The lowest S level of four bosons on a centre of charge 15, from its neighbours in Z

Four identical spinless bosons of unit mass and charge −1 move around a fixed charge Z = 15. In the continuum and in atomic units, H = Σᵢ(pᵢ²/2 − 15/rᵢ) + Σᵢ<ⱼ 1/rᵢⱼ. The sector S has L = 0 and even parity, with multiplets at E₁ ≤ E₂ ≤ …. Separate calculations give lower bounds on E₁ for two other values of the attracting charge Z, and for each a trial state with kinetic energy at most T, ⟨Σ1/rᵢ⟩ at least A and repulsion at most B:
Z | E₁ ≥ | T | A | B
10 | −164.7739 | 164.7739 | 36.2502 | 32.9554
18 | −582.7756 | 582.7755 | 68.2501 | 62.9515
What do these prove about E₁ at Z = 15, with no new integrals?

Bounds are rounded outwards (lower ones down, upper ones up), with square roots rounded up and E₁/Z² down. Gaps come from the printed bounds.

E₁ is a minimum over states, so each row gives an upper bound T − 15A + B. Shrinking all lengths by s makes that s²T − s(15A − B), whose least value is −(15A − B)²/(4T).
From Z = 10: 15A − B = 510.7976, so E₁ ≤ −346.0237 as it stands, and E₁ ≤ −395.8669 at s ≈ 1.5500.
From Z = 18: 15A − B = 960.8000, so E₁ ≤ −378.0245 as it stands, and E₁ ≤ −396.0086 at s ≈ 0.8243.

Without repulsion the sector begins with 1s⁴ at −450, so E₁ ≥ −(2)Z² ≥ −450. Gaps below are measured from −396.0086, relative to the 53.9914 between these two.

1. In lengths 1/Z, H/Z² has a unit attracting charge and a positive repulsion of strength 1/Z. So E₁/Z² can only rise as Z falls, and E₁ ≥ (5/6)² × (−582.7756) ≥ −404.7053, a gap of 16%.
2. A minimum of linear functions of Z is concave, and lies above its chords. As 15 = (3/8)·10 + (5/8)·18, E₁ ≥ (3/8)(−164.7739) + (5/8)(−582.7756) ≥ −426.0250, a gap of 56%. Even −(2)Z² alone would lose (2) × 5 × 3 = 30.0 to this chord, against the 30.0 lost here.
3. Likewise E₁/Z² is concave in 1/Z. As 1/15 = (1/4)/10 + (3/4)/18, E₁ ≥ 225[(1/4)(−1.6477390) + (3/4)(−1.7986902)] ≥ −396.2143, a gap of 0.38%.
4. By the dilation above, √(−E₁) is a maximum of the linear functions (ZA − B)/(2√T), so it's convex in Z. Then √(−E₁) ≤ (3/8) × 12.836429 + (5/8) × 24.140746, and E₁ ≥ −396.0748, a gap of 0.12%.
5. Its slope never exceeds the limit √(2), so Z = 10 alone gives √(−E₁) ≤ 12.836429 + 5 × 1.414214, and E₁ ≥ −396.3086, a gap of 0.56%.

Thus −396.0748 ≤ E₁ ≤ −396.0086, by step 4. Uncertified, an interpolation of separate variational energies at Z = 4, 6, 10 and 18 gives E₁ ≈ −396.0250, and step 4 with those energies as inputs gives −396.0747. So of the gap of 0.0662, about 0.0164 is in the borrowed trial state, 0.0497 in the chord and 0.0001 in the given lower bounds.